7 repelling beads joined by 10 springs

Classical beads a to g move in three dimensions. Each of the springs ab, ae, af, ag, bc, cd, cg, de, df, ef has the energy r²/2, and each of the 21 pairs of beads adds 1/r³, r being their distance. Springs can cross. Enclose the lowest energy E₀.

Bounds are rounded outwards (lower ones down, upper ones up), the best c down, and energies in other dimensions up. Unless stated otherwise, gaps come from the printed bounds, and shares of the gap are rounded so that they add up.

For any w > 0, 1/r³ ≥ m(w) − wr²/2 with m = (5/2)(w/3)^(3/5), and equality at w = 3/r⁵. Giving each pair a weight w leaves Σ m(w) plus a quadratic form in the positions, with the matrix Ω = L − L(w), where L is the springs' graph Laplacian and L(w) that of the weights. So Ω ⪰ 0 proves E₀ ≥ Σ m(w).

Equal weights. The degrees are 4, 2, 3, 3, 3, 3, 2, and det(λ − L) = λ(λ − 2)(λ − 4)(λ² − 6λ + 6)(λ² − 8λ + 14). Its lowest nonzero root, 1.2679, must cover the eigenvalue 7w of L(w), so w = 0.1811 (rounded down) and E₀ ≥ 9.74.

Paths. There are 10, 11 pairs at graph distances D = 1, 2. Try w = c/D⁵. By Cauchy–Schwarz a pair's r² is at most D times the sum of r² along a shortest path, so it loads each spring there by c/D⁴, shared equally among such paths. The loads, divided by c, are
cd: 1 + 4/16 = 1.25
ab ag: 1 + 3/16 = 1.1875
ae af: 1 + (5/2)/16 = 1.1563
bc cg: 1 + 2/16 = 1.125
de df: 1 + (3/2)/16 = 1.0938
ef: 1
Loads up to 1 keep Ω ⪰ 0, so c ≈ 0.8000. The unrounded c gives m ≈ 1.1312, 0.1414 and E₀ ≥ 12.86. Testing Ω directly allows c = 0.8762, for 13.58.

Free weights. E is convex in the Gram matrix of the beads, so its minimum in 6 dimensions is easy to find, and its unrounded distances give the best w, here rounded down.
pairs | D | r | w | m | r in 3D
ab ag | 1 | 1.349 | 0.67 | 1.0170 | 1.35
ae af | 1 | 1.324 | 0.737 | 1.0768 | 1.33
bc cg | 1 | 1.324 | 0.736 | 1.0760 | 1.32
cd | 1 | 1.369 | 0.625 | 0.9754 | 1.37
de df | 1 | 1.302 | 0.803 | 1.1337 | 1.30
ef | 1 | 1.214 | 1.13 | 1.3916 | 1.20
ac | 2 | 1.682 | 0.223 | 0.5256 | 1.68
ad | 2 | 1.751 | 0.182 | 0.4653 | 1.74
bd dg | 2 | 2.079 | 0.0771 | 0.2779 | 2.10
be bf eg fg | 2 | 2.205 | 0.0575 | 0.2331 | 2.00–2.46
bg | 2 | 1.718 | 0.2 | 0.4924 | 1.68
ce cf | 2 | 2.101 | 0.0732 | 0.2694 | 2.12
Ω has the diagonal 0.781, 0.202, 0.534, 0.433, 0.142, 0.142, 0.202, and exact elimination finds only the positive pivots 0.781, 0.06, 0.008, 0.002, 0.006, 0.0005. So E₀ ≥ 14.484. Weights of 14 digits (<0.01 s) give 14.492, and with the best of 150 descents in 3D,
14.492 ≤ E₀ ≤ 14.524.

Relative to the upper bound, the gap is 33% with equal weights, 11% with paths, 6.5% with the best c and 0.22% with free weights. The relaxed optimum spans 4 dimensions (numerically), with Σx² = 4.70, 2.11, 1.48, 0.737 along its principal axes. The trial has Σx² = 4.89, 2.14, 2.09. Of the gap, from unrounded values, 1.3% is the quadratic form Ω, and the tangents lose 98.7%, led by the rows of be (94.3%) and bg (1.8%). The best energies found in 1D (25.396) and in 2D (16.389) obey the same bound.